The first electron miniband of a nonpolar ZnO/MgZnO superlattice with two layers in 3.5 nm

At zero in-plane momentum, an electron's envelope u(z) has H = −(d/dz) p (d/dz) + V, with p = (38.1/m) meV nm² for a relative mass m. These model layers repeat without end:

layer | material | d (nm) | V (meV) | m
1 | Mg0.3Zn0.7O | 1 | 420 | 0.3
2 | ZnO | 2.5 | 0 | 0.24

Enclose miniband 1 for all Bloch vectors, in meV.

All bounds are rounded outwards (lower ones down, upper ones up). Widths, gaps and percentages come from the printed bounds.

A free (Neumann) cut lets u jump, so it can only lower the levels. A hard (Dirichlet) one forces u = 0, and can only raise them. Neither leaves any dependence on the Bloch vector. Cutting all two interfaces leaves boxes with levels V + p(jπ/d)², from j = 0 if free and j = 1 if hard. Here p ≈ 127.0, 158.75 and pπ²/d² ≈ 1253, 250.7. Rounded outwards, the free levels start 0, 250 and the hard ones 251, 1003.

Each level is certified by a count. A layer's solution with end values u and w gives ⟨H − E⟩ = a(u² + w²) − 2buw, where q = √(|E − V|/p), a = pq cot qd and b = pq/sin qd (hyperbolic if E < V). Adding these forms gives an exact Schur complement, a cyclic matrix in which neighbouring interfaces couple by −b (the last by +b if u is antiperiodic). So the levels below E number Σ ⌊qd/π⌋, over layers with E > V, plus that matrix's negative pivots (Wittrick–Williams).

By Floquet theory the bottom of miniband 1 is the first periodic level. At E = 80.6, with p and q unrounded in the later columns:

layer | E − V | q | qd | a | b
1 | −339.4 | 1.6348 | 1.635 | 224.028 | 84.170
2 | 80.6 | 0.7125 | 1.781 | −24.176 | 115.671

From the interface before layer 1, the diagonal is 199.852, 199.852 and the corner entry −199.841. These rounded entries have pivots 200, 0.022, of the same signs as the exact ones, so the count is 0 + 0 = 0 and the bottom is above 80.6.

The top of miniband 1 is the first antiperiodic level. At E = 129:

layer | E − V | q | qd | a | b
1 | −291 | 1.5137 | 1.514 | 211.814 | 88.929
2 | 129 | 0.9014 | 2.254 | −116.389 | 184.459

From the interface before layer 1, the diagonal is 95.425, 95.425 and the corner entry 95.530. These rounded entries have pivots 95.4, −0.21, of the same signs as the exact ones, so the count is 0 + 1 = 1 and the top is below 129.

Bisecting on the same count gives the levels for each choice of cut:

cut at | bottom ≥ | top ≤ | excess over the last row's width | time
every interface | 0 | 251 | 419% | –
middle of layer 1 only | 80.60 | 128.98 | none to these digits | 17 ms on average
middle of layer 2 only | 80 | 321 | 398% | –
no cut | 80.60 | 128.98 | – | 21 ms

With no cut, the bottom is also at most 80.61 and the top at least 128.97, so the width lies in [48.36, 48.38]. Miniband 2 starts in [320.30, 320.31], so the gap above lies in [191.32, 191.34].